The Neumann gap of a polyomino of 19 squares

· · A · · · ·
· · B C D E ·
· F G H I · ·
J K · L M N O
· P Q R · S ·

With ∂ψ/∂n = 0 on the boundary of these 19 unit squares, the continuum −∇² has λ₁ = 0. Bound λ₂. Where is its eigenfunction steepest?

Bounds are rounded outwards (lower ones down, upper ones up). Widths come from the printed bounds.

Let m be the mean of ψ on a square. Over adjacent pairs, Σ(m − m′)² ≤ ∫|∇ψ|², and the variance within the squares is at most ∫|∇ψ|²/π². Adding the variances between and within them gives 1/λ₂ ≤ 1/a + 1/π², where a is the gap of the squares' graph Laplacian.

Dropping BG, DI, LM and PQ leaves a tree. Join every pair of squares by its path. By Cauchy–Schwarz, 19/a is at most the largest total length of the paths through one link.

link | smaller side | sizes | each side's summed distances to it | total length
GH | FGJKP | 5, 14 | 9, 31 | 5×14 + 14×9 + 5×31 = 351
HI | IMNOS | 5, 14 | 9, 31 | 5×14 + 14×9 + 5×31 = 351
CH | ABCDE | 5, 14 | 6, 34 | 5×14 + 14×6 + 5×34 = 324
FG | FJKP | 4, 15 | 5, 45 | 4×15 + 15×5 + 4×45 = 315
IM | MNOS | 4, 15 | 5, 45 | 4×15 + 15×5 + 4×45 = 315
FK | JKP | 3, 16 | 2, 60 | 3×16 + 16×2 + 3×60 = 260
MN | NOS | 3, 16 | 2, 60 | 3×16 + 16×2 + 3×60 = 260
HL | LQR | 3, 16 | 3, 39 | 3×16 + 16×3 + 3×39 = 213
LR | QR | 2, 17 | 1, 55 | 2×17 + 17×1 + 2×55 = 161
BC | AB | 2, 17 | 1, 51 | 2×17 + 17×1 + 2×51 = 153
CD | DE | 2, 17 | 1, 51 | 2×17 + 17×1 + 2×51 = 153
JK | J | 1, 18 | 0, 77 | 18 + 77 = 95
KP | P | 1, 18 | 0, 77 | 18 + 77 = 95
NO | O | 1, 18 | 0, 77 | 18 + 77 = 95
NS | S | 1, 18 | 0, 77 | 18 + 77 = 95
QR | Q | 1, 18 | 0, 72 | 18 + 72 = 90
AB | A | 1, 18 | 0, 68 | 18 + 68 = 86
DE | E | 1, 18 | 0, 68 | 18 + 68 = 86

So a ≥ 19/351 and λ₂ ≥ 0.0538. The full Laplacian has the diagonal (1, 3, 3, 3, 1, 2, 3, 4, 3, 1, 3, 3, 3, 3, 1, 2, 2, 2, 1). With 0.164 taken off it, the pivots are 0.836, 1.64, 2.23, 2.39, 0.417, 1.84, 1.45, 1.91, 0.627, 0.836, 0.323, −1.66, 13.0, 2.76, 0.474, 1.13, 0.950, 1.17, 0.00087. Only L's is negative, so a > 0.164 and λ₂ ≥ 0.161. From above, try a bilinear ψ with these corner values:

  ·   ·  −5  −6   ·   ·   ·   ·
  ·   ·  −5  −4   0   2   3   ·
  · −11  −7  −3   1   3   3   ·
−14 −12 −10  −2   3  10  21  24
−14 −13 −11  −4   1  16  21  24
  · −12 −10  −5  −3  21  20   ·

Summed from A to S, ∫|∇ψ|² = (10 + 48 + 102 + 30 + 4 + 82 + 238 + 136 + 268 + 16 + 30 + 174 + 814 + 474 + 54 + 30 + 220 + 120 + 84)/6 = 489, ∫ψ² = (904 + 834 + 132 + 96 + 274 + 3640 + 1204 + 70 + 778 + 6328 + 4776 + 96 + 2416 + 10632 + 18252 + 4776 + 2134 + 330 + 13722)/36 = 11899/6 and ∫ψ = 1. Without its mean, ψ gives λ₂ ≤ 0.247. On triangles of diameter h, Crouzeix–Raviart elements with Liu's correction, and conforming linear ones, give these lower and upper bounds:

h | edges | lower | upper | width/upper | time
1 | 130 | 0.187 | 0.251 | 25% | 10 ms
1/2 | 488 | 0.203 | 0.229 | 11% | 30 ms
1/4 | 1888 | 0.210 | 0.221 | 5.0% | 50 ms
1/8 | 7424 | 0.2135 | 0.2175 | 1.8% | 0.4 s (also bounding λ₃ to λ₆)

As the last mesh also gives λ₃ ≥ 0.333, the level is simple. An accurate trial state spends these percentages of its kinetic energy in each square, uncertified:

 ·  · <1  ·  ·  ·  ·
 ·  ·  2  3  1 <1  ·
 ·  4  7  5  8  ·  ·
 1  2  ·  7 25 17  2
 ·  1  6  6  ·  3  ·

I, M and N take 50% of it, on 16% of the area.